Moment bounds for a dimer of corner-sharing t₂g ions with nine electrons

The cluster has six orbitals and nine electrons, with model parameters in eV:
- ions A and B: orbitals xz, yz and xy at ε = 0, with yz and xy raised by 0.5; U = 1.5, J = 0.3
Each atom has Σ εᵢnᵢ + U Σ nᵢ↑nᵢ↓, plus Kanamori's (U − 5J/2)nᵢnⱼ − 2J Sᵢ·Sⱼ + J(c†ᵢ↑c†ᵢ↓cⱼ↓cⱼ↑ + h.c.) for each pair of its orbitals. The hopping −t Σσ (c†ᵢσ cⱼσ + h.c.) has t = 0.5 for A(xz)–B(xz) and A(yz)–B(yz).

E(S) is this finite model's lowest energy with total spin S, measured from 16.6 eV, the rounded minimum without hopping. Do high-degree operators on single atoms or bilinears between atoms give the better lower bound?

Bounds are rounded outwards (lower ones down, upper ones up, after a tiny safety margin that can shift even round values). Gaps and percentages come from the printed numbers, and those marked ≤ are rounded up.

Writing n(s) for n electrons with spin s, the interacting atoms have these lowest energies at and near their fillings:
- A and B: 3(1/2) at 3.417; 3(3/2) at 2.8; 4(0) at 6.7; 4(1) at 6.1; 5(1/2) at 10.5; 6(0) at 15.5

Without hopping, a lowest state has 4(1) on A and 5(1/2) on B, at 6.1 + 10.5. With it, numerical eigenvectors give E(1/2) ≤ −0.4849 and E(3/2) ≤ −0.4999. For certified lower bounds we minimize ⟨H⟩ over symmetric moments that make ⟨X†Y⟩ positive semidefinite for X and Y in one list for the whole cluster, in a state annihilated by Σnᵢ − 9, by the total Sᶻ − S and S⁺, and by operators that lead to an impossible sector. The list always has 1, c, c† and the bilinears within each atom.

One route adds the bilinears between atoms, which gives the D, Q and G conditions. The other makes each interacting atom's density matrix positive, and adds the spin-½ parts of its cubic operators c†cc and quintic ones c†c†ccc, with adjoints, in which just one orbital, a hopping one, appears an odd number of times. For example, with A's orbitals numbered in order, the commutator of c₁↑ with that atom's energy is 1.5n₁↓c₁↑ + 0.6n₂↑c₁↑ + 0.9n₂↓c₁↑ − 0.3S⁻₂c₁↓ + 0.3c†₁↓c₂↓c₂↑ + 0.6n₃↑c₁↑ + 0.9n₃↓c₁↑ − 0.3S⁻₃c₁↓ + 0.3c†₁↓c₃↓c₃↑. Spin dressing adds Sᶻc↑ + S⁻c↓, with an ion's spin and another atom's hopping electron.

constraints | moments for each S | seconds | E(1/2) ≥ | E(3/2) ≥ | gap/|E(1/2)|
atomic density matrices | 138, 138 | 0.2 | −1.001 | −0.5001 | 106%
those + cubic | 278, 278 | 0.7 | −0.604 | −0.5001 | 25%
those + cubic + quintic | 1646, 1646 | 26 | −0.594 | −0.5001 | 22%
DQG | 114, 114 | 0.2 | −0.5280 | −0.5001 | 8.9%
DQG + atomic density matrices | 174, 174 | 0.8 | −0.5263 | −0.5001 | 8.5%
both routes | 1654, 1654 | 27 | −0.4865 | −0.5001 | 0.33%
both + spin dressing | 1807, 1807 | 41 | −0.4860 | −0.5001 | 0.23%

For the doublet, which hopping takes down to −0.485 eV, the atomic route leaves 2.5 times the gap that DQG does. The trial states put the doublet 15 meV above the quartet, and the table proves at least 13.9 meV. These are some uncertified optimal moments for S = 1/2, each rounded on its own, where a hop is Σσ (c†c + h.c.).

mean of | first row | with cubic | DQG | last row | trial state, symmetrized
electrons in A(xz) | 1.758 | 1.778 | 1.996 | 1.992 | 1.995
electrons in A(yz) | 1.000 | 1.335 | 1.120 | 1.024 | 1.012
electrons in A(xy) | 1.742 | 1.387 | 1.384 | 1.484 | 1.493
spin squared on A | 1.375 | 1.331 | 1.158 | 1.073 | 1.069
hop A(xz)–B(xz) | 0.483 | 0.444 | 0.006 | 0.014 | 0.008
hop A(yz)–B(yz) | 2.000 | 1.285 | 1.321 | 1.534 | 1.545
spin product of A and B | −1.000 | −0.956 | −0.783 | −0.698 | −0.694

Scaling every hopping changes the comparison as follows.

S | factor | E(S) ≤ | with cubic | gap | DQG | gap
1/2 | 0.25 | −0.0783 | −0.1501 | 92% | −0.1775 | 127%
1/2 | 0.5 | −0.1769 | −0.301 | 70% | −0.2553 | 44%
1/2 | 2 | −1.7998 | −1.8726 | 4.0% | −1.8029 | 0.17%
1/2 | 4 | −4.71086 | −4.7541 | 0.92% | −4.71143 | 0.012%
3/2 | 0.25 | −0.12499 | −0.12501 | ≤0.02% | −0.12501 | ≤0.02%
3/2 | 0.5 | −0.24999 | −0.25001 | ≤0.01% | −0.25001 | ≤0.01%
3/2 | 2 | −1.2879 | −1.2991 | 0.87% | −1.2893 | 0.11%
3/2 | 4 | −3.24973 | −3.2513 | 0.048% | −3.24995 | ≤0.01%